Bosons with frustrated hopping on the stacked triangular lattice at filling 1/3

Each site of the infinite stacked triangular lattice (triangular layers directly above one another) holds any number of bosons, n = b†b. A site has 6 in-plane bonds and 2 interlayer bonds.
H = Σ_in-plane K_ij + ½ Σ_interlayer K_ij + Σ u_i, with K_ij = b_i†b_j + h.c. and u = 4n(n − 1).
Bound e, the lowest energy per site at mean density ⟨n⟩ = 1/3.

Bounds and percentage ranges are rounded outwards (lower ends down, upper ends up). Gaps and other percentages come from the printed numbers.

Anderson's bound writes H as a sum of overlapping cluster Hamiltonians h, each at least its lowest level. A chemical potential handles the density: replacing u by v = u + 7n shifts e by 7/3. Each h conserves N = Σ n, so small N can be diagonalized (levels at or near the minimum are rounded down, to certified floors). For the tail of large N, h is bounded by a sum of one-site floors, since ±K_ij ≤ n_i + n_j.
An in-plane bond has h = K₁₂ + (1/7)(v₁ + v₂). On |0, 2⟩, |1, 1⟩, |2, 0⟩ it is [22/7, √2, 0; √2, 2, √2; 0, √2, 22/7]. For N = 0…2 the lowest levels are 0, −0.0001, 0.491. For whole n the floor is (4/7)n² − (4/7)n ≥ 0 on each end, so h ≥ 0 for all N.
An interlayer bond has 1/2 times the h of an in-plane bond.
So e ≥ −7/3 + 3 × (−0.0001) − 0.0001 ≥ −2.334.

Trial states bound e from above. The best Gutzwiller product of one-site states that was found has probabilities P(0), P(1), … ≈ 0.680, 0.307, 0.013, <0.001, … with |⟨b⟩| = 0.55; its phases are optimized over a 3-site cell. From its unrounded amplitudes, on-site energy 0.108 and hopping −1.053 give e ≤ −0.945. Products of clusters of 2 and 1 sites, holding 1/9 of the in-plane bonds, give −0.947. Those of 3 sites, holding 1/3 of the in-plane bonds, give −0.949.

In the table, a cluster's bonds first have equal weights within a class, each with its share of its ends. Then each u, n and bond gets its own weight. The chemical potential is optimized for every entry. Sectors up to the listed N (lower for a row's smaller clusters) are certified one by one. Gaps from the reweighted bounds to −0.949 are relative to T = 1.05, the size of the hopping energy in the cluster product.
clusters | sites | N ≤ | states in the largest sector | e ≥ (equal) | e ≥ (reweighted) | gap | seconds
bonds | 2, 2 | 24 | 25 | −2.334 | −2.334 | 132% | 0.2
pairs of adjacent bonds of one class | 3, 3 | 4 | 15 | −2.334 | −2.334 | 132% | 0.07
triangles + interlayer bonds | 3, 2 | 5 | 21 | −1.421 | −1.334 | 37% | 0.07
two triangles on one bond + interlayer bonds | 4, 2 | 7 | 120 | −1.653 | −1.254 | 29% | 0.3

Once averaged over the lattice's symmetries, a state has the same ⟨n⟩, ⟨u⟩ and ⟨K⟩ throughout each class, and reweighting exploits that. The optimum of the equally weighted two triangles on one bond + interlayer bonds has these uncertified averages:
part | averages | its best share of the class's u or K
α: 2 sites of degree 2 | ⟨n⟩ = 0.36, ⟨u⟩ = 0.00 | 0.52
β: 2 sites of degree 3 | ⟨n⟩ = 0.14, ⟨u⟩ = 0.00 | 0.48
4 in-plane bonds α–β | ⟨K⟩ = −0.45 | 0.68
1 in-plane bond β–β | ⟨K⟩ = 0.28 | 0.32
γ: 2 sites of degree 1 | ⟨n⟩ = 0.91, ⟨u⟩ = 1.18 | <0.01
1 interlayer bond γ–γ | ⟨K⟩ = −1.75 | 1.00
After reweighting, ⟨u⟩ = 0.0000001 to 0.03 on sites, ⟨K⟩ = −0.32 on in-plane bonds and ⟨K⟩ = −0.67 on interlayer bonds. Leaving the weights of n, of u or of the bonds unoptimized gives −1.404, −1.293 or −1.472. With all weights free, also making equivalent sites agree on every P(n) up to n = 4 adds nothing visible. Thus −1.254 ≤ e ≤ −0.949, and the Gutzwiller bound is too high by 0.38% to 30% of T.

With the hopping scaled by s, using reweighted two triangles on one bond + interlayer bonds:
s | e ≥ | Gutzwiller e ≤ | its largest |⟨b⟩|
1/4 | −0.306 | −0.207 | 0.50
1/2 | −0.617 | −0.438 | 0.52
3/4 | −0.934 | −0.686 | 0.54
5/4 | −1.577 | −1.212 | 0.56
3/2 | −1.902 | −1.484 | 0.56
2 | −2.557 | −2.038 | 0.57
As e is concave in s, the true hopping energy at s = 1 is at least (−2.557 + 0.949)/1 = −1.608 and at most (−0.949 + 0.306)/0.75 < −0.857.